N–H stretches of 1,1-dimethylhydrazine with 2 quanta

In 1,1-dimethylhydrazine (SMILES CN(C)N), with the dihedral (lone pair)–N–N–(lone pair) near 180°, take 2 N–H bonds that share their N atom, namely those of the NH₂ group, and no other motion. With Δrᵢ a bond's extension and Morse parameters a = 2.19 Å⁻¹, let xᵢ = aᵢΔrᵢ ∈ ℝ, pᵢ = −i∂/∂xᵢ and yᵢ = 1 − exp(−xᵢ). Masses, angles and B3LYP/def2-SVP force constants, rounded, give in cm⁻¹

H = 86(p₁² + p₂²) − 2.58p₁p₂ + 35000(y₁² + y₂²) − 280y₁y₂.

With eigenvalues E₀ ≤ E₁ ≤ … counted by multiplicity, enclose the cluster E₃ to E₅, in which the bonds share 2 quanta. All claims are about this model, not about experiment.

Bounds, including derived ones and the highest Ritz value, are rounded outwards (lower ones down, upper ones up), and the fraction paid for each cross term is rounded up (even if exact). Percentages come from the printed numbers.

Uncoupled, the Morse levels are 3469.870(v + ½) − 86(v + ½)². In products of those states the cluster's diagonal energies are 9849.8 for |20⟩, |02⟩; 10021.1 for |11⟩. Moving one quantum gives elements such as ⟨20|H|11⟩ = −41.4; for harmonic bonds 1 and 2 with a single quantum it would be −1.29·20.17 − 140/20.17 = −33.0, where 20.17 is √(35000/86). The eigenvalues of this block are the usual local-mode estimate, and are not bounds.

To count levels, pay for each cross term out of its two squares (2|ab| ≤ a² + b²). That leaves 0.984 of the pᵢ² terms and 0.995 of the yᵢ² terms, so H is at least a sum of Morse oscillators with levels 3433.384(v + ½) − 84.624(v + ½)². It gives E₃ ≥ 9750, which is 80.1 too low. But it has just 6 states with at most 2 quanta, and the lowest of the others, |03⟩, proves E₆ ≥ 12675.7.

That is 2637 above the highest Ritz value in those 6 products, 10039.11, so Temple's inequality, with that Ritz vector's variance, gives E₅ ≥ 10038.56. For the other levels it would divide by spacings inside the cluster. Lehmann's method needs only the outer gap: if (H − λ)(H − 12675.7) is negative on a j-dimensional space, then E_(6−j) > λ. The table gives the distance between Lehmann's and Ritz's bounds before rounding (but with their floating-point margins), for three levels and for the widest in the cluster, which is also given relative to the cluster's spread of 209.

quanta in the basis | functions | E₀ | E₃ | E₅ | widest | widest/spread | time
≤ 2 | 6 | 0.0037 | 0.34 | 0.54 | 0.54 | 0.26% | 20 ms
≤ 4 | 15 | 4.0×10⁻⁵ | 0.070 | 0.046 | 0.070 | 0.033% | 20 ms
≤ 6 | 28 | 9.0×10⁻⁷ | 0.0018 | 0.00092 | 0.0018 | 0.00086% | 20 ms
≤ 8 | 45 | 8.3×10⁻⁸ | 6.7×10⁻⁵ | 3.3×10⁻⁵ | 6.7×10⁻⁵ | 3.2×10⁻⁵% | 30 ms

The best enclosures are 3426.64687 ≤ E₀ ≤ 3426.64688 and the following. The last column is the Ritz state's weight on products with all quanta in one bond, uncertified.

level | enclosure | block's eigenvalue | which is | weight
E₃ | [9830.11703, 9830.11711] | 9830.254 | too high | 0.91
E₄ | [9851.04876, 9851.04882] | 9851.257 | too high | 1.00
E₅ | [10038.8291, 10038.8293] | 10039.054 | too high | 0.09

The same calculation encloses the lower clusters. The lowest 2 levels of a cluster span [61.036, 61.037] with 1 quantum and [20.931, 20.932] with 2. So for these N–H bonds the span provably shrinks from 1 to 2 quanta.

Gaps and ratios use the printed bounds unless stated. Intermediate decimals and uncertified values are each rounded from full precision.